Temple's inequality for the four-state quantum Potts model on an open chain of three sites

The bonds ⟨ij⟩ are 1–2, 2–3. Each site has one of four colours. A bond with equal colours has energy J, and each change of one site's colour has amplitude −h. Enclose the lowest eigenvalue E₀ for
  (a) J = 3; h = 1
  (b) J = −4; h = 1 on site 2 and 3 elsewhere
  (c) J = 4; h = 1

Bounds on energies and overlaps are rounded outwards (lower ones down, upper ones up). Percentages come from the rounded numbers as printed.

(a) No off-diagonal element is positive, so by Perron–Frobenius some ground state is nonnegative and has every symmetry. Up to the site permutation (1 3), and renaming the colours, the amplitudes (with their weights) are ψ₁ on AAA (4), ψ₂ on AAB (24), ψ₃ on ABA (12), ψ₄ on ABC (24). The weight w counts the configurations that share an amplitude. H is symmetric for the squared norm Σ wψ², and ⟨H⟩ = Σ wψ(Hψ)/Σ wψ². On the amplitudes, H acts as
  (Hψ)₁ = 6ψ₁ − 6ψ₂ − 3ψ₃
  (Hψ)₂ = −ψ₁ − ψ₃ − 4ψ₄
  (Hψ)₃ = −ψ₁ − 2ψ₂ − 2ψ₃ − 4ψ₄
  (Hψ)₄ = −4ψ₂ − 2ψ₃ − 3ψ₄

Delete row and column 4. What is left maps (3, 2, 4) to (−6, −7, −15), so none of its levels is below the smallest entry-by-entry ratio of the second vector to the first (Barta). By interlacing, the second level of these equations is at least β = −15/4. Then ⟨(H − E₀)(H − β)⟩ ≥ 0 gives E₀ ≥ ⟨H⟩ − σ²/(β − ⟨H⟩), for a state of variance σ² with ⟨H⟩ < β (Temple), while E₀ ≤ ⟨H⟩.

ψ = (2, 3, 4, 4) has Hψ = (−18, −22, −32, −32), and
  ⟨ψ|ψ⟩ = 16 + 216 + 192 + 384 = 808
  ⟨ψ|Hψ⟩ = −144 − 1584 − 1536 − 3072 = −6336
  ⟨Hψ|Hψ⟩ = 1296 + 11616 + 12288 + 24576 = 49776
So ⟨H⟩ = −6336/808 = −792/101 ≤ −7.8415 and σ² = 49776/808 − (6336/808)² ≈ 0.1135. In terms of the three sums, Temple's bound is (β⟨ψ|Hψ⟩ − ⟨Hψ|Hψ⟩)/(β⟨ψ|ψ⟩ − ⟨ψ|Hψ⟩), so E₀ ≥ [−(15/4)·(−6336) − 49776]/[−(15/4)·808 + 6336] = −4336/551 ≥ −7.8694.

ψ = (5, 7, 10, 10) has Hψ = (−42, −55, −79, −78), and
  ⟨ψ|ψ⟩ = 100 + 1176 + 1200 + 2400 = 4876
  ⟨ψ|Hψ⟩ = −840 − 9240 − 9480 − 18720 = −38280
  ⟨Hψ|Hψ⟩ = 7056 + 72600 + 74892 + 146016 = 300564
So ⟨H⟩ = −38280/4876 = −9570/1219 ≤ −7.8506 and σ² = 300564/4876 − (38280/4876)² ≈ 0.0081. Then E₀ ≥ [−(15/4)·(−38280) − 300564]/[−(15/4)·4876 + 38280] ≥ −7.8527. This state's squared overlap with the ground state is at least (β − ⟨H⟩)/(β − E₀) (Eckart), and so by the lower bound at least 0.999.

Hence −7.8527 ≤ E₀ ≤ −7.8506, a gap of 0.027% of the trial energy's depth below the best unsymmetrized configuration (at 0). Numerically (uncertified) E₀ ≈ −7.85145, so the lower bound has 60% of the slack.

(b) Now
  (Hψ)₁ = −8ψ₁ − 18ψ₂ − 3ψ₃
  (Hψ)₂ = −3ψ₁ − 11ψ₂ − 3ψ₃ − 8ψ₄
  (Hψ)₃ = −ψ₁ − 6ψ₂ − 2ψ₃ − 12ψ₄
  (Hψ)₄ = −8ψ₂ − 6ψ₃ − 7ψ₄

Delete row and column 2. What is left maps (1, 2, 2) to (−14, −29, −26), so β = −29/2.

ψ = (4, 3, 2, 2) has Hψ = (−92, −67, −50, −50), and
  ⟨ψ|ψ⟩ = 64 + 216 + 48 + 96 = 424
  ⟨ψ|Hψ⟩ = −1472 − 4824 − 1200 − 2400 = −9896
  ⟨Hψ|Hψ⟩ = 33856 + 107736 + 30000 + 60000 = 231592
So ⟨H⟩ = −9896/424 = −1237/53 ≤ −23.3396 and σ² = 231592/424 − (9896/424)² ≈ 1.4696. Then E₀ ≥ [−(29/2)·(−9896) − 231592]/[−(29/2)·424 + 9896] ≥ −23.5059.

ψ = (12, 9, 7, 7) has Hψ = (−279, −212, −164, −163), and
  ⟨ψ|ψ⟩ = 576 + 1944 + 588 + 1176 = 4284
  ⟨ψ|Hψ⟩ = −13392 − 45792 − 13776 − 27384 = −100344
  ⟨Hψ|Hψ⟩ = 311364 + 1078656 + 322752 + 637656 = 2350428
So ⟨H⟩ = −100344/4284 = −8362/357 ≤ −23.4229 and σ² = 2350428/4284 − (100344/4284)² ≈ 0.0172. Then E₀ ≥ [−(29/2)·(−100344) − 2350428]/[−(29/2)·4284 + 100344] ≥ −23.4249. This state's squared overlap with the ground state is at least 0.999.

Hence −23.4249 ≤ E₀ ≤ −23.4229, a gap of 0.013% of the trial energy's depth below the best unsymmetrized configuration (at −8). Numerically E₀ ≈ −23.42366, so the lower bound has 62% of the slack.

(c) Now
  (Hψ)₁ = 8ψ₁ − 6ψ₂ − 3ψ₃
  (Hψ)₂ = −ψ₁ + ψ₂ − ψ₃ − 4ψ₄
  (Hψ)₃ = −ψ₁ − 2ψ₂ − 2ψ₃ − 4ψ₄
  (Hψ)₄ = −4ψ₂ − 2ψ₃ − 3ψ₄

Delete row and column 4. What is left maps (3, 2, 5) to (−3, −6, −17), so β = −17/5.

ψ = (1, 2, 3, 3) has Hψ = (−13, −14, −23, −23), and
  ⟨ψ|ψ⟩ = 4 + 96 + 108 + 216 = 424
  ⟨ψ|Hψ⟩ = −52 − 672 − 828 − 1656 = −3208
  ⟨Hψ|Hψ⟩ = 676 + 4704 + 6348 + 12696 = 24424
So ⟨H⟩ = −3208/424 = −401/53 ≤ −7.5660 and σ² = 24424/424 − (3208/424)² ≈ 0.3588. Then E₀ ≥ [−(17/5)·(−3208) − 24424]/[−(17/5)·424 + 3208] = −176/23 ≥ −7.6522.

ψ = (7, 10, 16, 16) has Hψ = (−52, −77, −123, −120), and
  ⟨ψ|ψ⟩ = 196 + 2400 + 3072 + 6144 = 11812
  ⟨ψ|Hψ⟩ = −1456 − 18480 − 23616 − 46080 = −89632
  ⟨Hψ|Hψ⟩ = 10816 + 142296 + 181548 + 345600 = 680260
So ⟨H⟩ = −89632/11812 ≤ −7.5882 and σ² = 680260/11812 − (89632/11812)² ≈ 0.0096. Then E₀ ≥ [−(17/5)·(−89632) − 680260]/[−(17/5)·11812 + 89632] ≥ −7.5906. This state's squared overlap with the ground state is at least 0.999.

Hence −7.5906 ≤ E₀ ≤ −7.5882, a gap of 0.032% of the trial energy's depth below the best unsymmetrized configuration (at 0). Numerically E₀ ≈ −7.58916, so the lower bound has 60% of the slack.